Is there a gap in a four-state chain with the moves 01 ↔ 20 and 13 ↔ 23 ↔ 31?

Each site of an infinite chain has the states |0⟩, |1⟩, |2⟩, |3⟩, and H = Σhᵢ, where hᵢ acts on 2 consecutive sites as P₁ + P₂, with orthogonal projectors on
P₁: |01⟩ − 2|20⟩
P₂: 2|13⟩ − |23⟩ − |31⟩
Bound Δ, the infimum of the positive spectrum over all finite defects and domain walls between zero-energy states.

All bounds are rounded outwards (lower ones down, upper ones up). The percentage after “at least” comes from the printed bounds, and is rounded down.

The moves conserve the counts N(1) + N(2) and N(3). Up to period 3, the repeating patterns on which no term acts are 0, 1, 2, 3, 03, 12, 003, 021, 033, 112 and 122.

Upper bounds. H maps a finite defect in such patterns only to other shapes and positions of it, and any positive level among these is at least Δ (z is the Bloch phase per step, tried at ±1). A search of hundreds of defects for low levels gave these examples:
- …000 1 000… and …000 2 000… form a closed class, which stays in place. On it 5H = [[1,−2], [−2,4]]. Here there is 1 zero mode, and the next level is 1.
- …333 1 333… and …333 2 333… form a closed class, which travels in steps of 1. On it 6H = [[5−2z−2z⁻¹,1−2z⁻¹], [1−2z,1]]. At z = 1 there is 1 zero mode, and the next level is 1/3.
- …222 0 111… only hops, in steps of 1. On it 5H = 5 − 2z − 2z⁻¹. At z = 1 this is 1/5.

On 3 sites, h₁+h₂ splits the strings on which it acts into connected classes:
001 020 (and 4 more with this spectrum): [[1,−2], [−2,4]]/5, eigenvalues 0, 1
011 201 220: [[1,−2,0], [−2,5,−2], [0,−2,4]]/5, eigenvalues 0, 3/5, 7/5
013 023 031 203: [[26,−10,−10,−12], [−10,5,5,0], [−10,5,5,0], [−12,0,0,24]]/30, characteristic polynomial x²(15x² − 30x + 13), eigenvalues 0 (×2), (15 − √30)/15, (15 + √30)/15
113 123 131 213 223 231 311: [[4,−2,−2,0,0,0,0], [−2,1,1,0,0,0,0], [−2,1,5,0,0,−2,−2], [0,0,0,4,−2,−2,0], [0,0,0,−2,1,1,0], [0,0,−2,−2,1,2,1], [0,0,−2,0,0,1,1]]/6, characteristic polynomial x⁴(x − 1)(36x² − 72x + 31), eigenvalues 0 (×4), (6 − √5)/6, 1, (6 + √5)/6
130 230 310 (and 1 more with this spectrum): [[4,−2,−2], [−2,1,1], [−2,1,1]]/6, eigenvalues 0 (×2), 1
133 233 313 323 331: [[4,−2,−2,0,0], [−2,1,1,0,0], [−2,1,5,−2,−2], [0,0,−2,1,1], [0,0,−2,1,1]]/6, eigenvalues 0 (×3), 2/3, 4/3

Lower bounds. Let εₘ be the least nonzero level of m consecutive terms with open ends. Terms more than 1 apart commute, so their products are ≥ 0, and ‖h‖ ≤ 1. Squaring the block and adding its translates, as Knabe did, then gives Δ ≥ (mεₘ − 1)/(m − 1). A semidefinite program also finds a γ for which H² − γH splits into positive m-term pieces and positive distant products, so Δ ≥ γ.
m | largest matrix | εₘ ≥ | in the class of | Knabe | unknowns in the program | γ | seconds
2 | 7 | 3/5 | 011 | 1/5 | 2 | 0.200000 | 0.03
3 | 17 | 0.4343 | 0111 | 0.151 | – | not run | 0.02
4 | 49 | 0.3527 | 01111 | 0.136 | – | not run | 0.05
5 | 129 | 0.3071 | 011111 | 0.133 | – | not run | 0.1

A short certificate, checked exactly, is M = {h₁,h₂} + ΣᵢΣ_P aᵢ(P) Pᵢ ≥ 0, where h = ΣP:
projector | a₁, a₂ | 1 − Σa
P₁ | 2/5, 2/5 | 1/5
P₂ | 1/3, 7/15 | 1/5
The anticommutators have total weight 1 at distance 1, as in H², and farther terms commute and have products ≥ 0. So the translates of M add up to at most H² − (1/5)H, and Δ ≥ 1/5. On each class of connected states on which a term acts, M is
001 020 (and 4 more with this spectrum): [[2,−4], [−4,8]]/25, eigenvalues 0, 2/5
011 201 220: [[2,−6,4], [−6,18,−12], [4,−12,8]]/25, eigenvalues 0 (×2), 28/25
013 023 031 203: [[296,−100,−100,−192], [−100,35,35,60], [−100,35,35,60], [−192,60,60,144]]/450, characteristic polynomial x²(1125x² − 1275x + 52), eigenvalues 0 (×2), 0.0424, 1.09
113 123 131 213 223 231 311: characteristic polynomial x⁴(15x − 7)(2160x² − 2328x + 31), eigenvalues 0 (×4), 0.0135, 7/15, 1.06
130 230 310 (and 1 more with this spectrum): [[4,−2,−2], [−2,1,1], [−2,1,1]]/18, eigenvalues 0 (×2), 1/3
133 233 313 323 331: [[20,−10,−30,10,10], [−10,5,15,−5,−5], [−30,15,53,−19,−19], [10,−5,−19,7,7], [10,−5,−19,7,7]]/90, characteristic polynomial x³(405x² − 414x + 16), eigenvalues 0 (×3), (23 − √449)/45, (23 + √449)/45

The certificate meets the last defect's level, so Δ = 1/5 exactly. The level ε₅ exceeds Δ by at least 53%.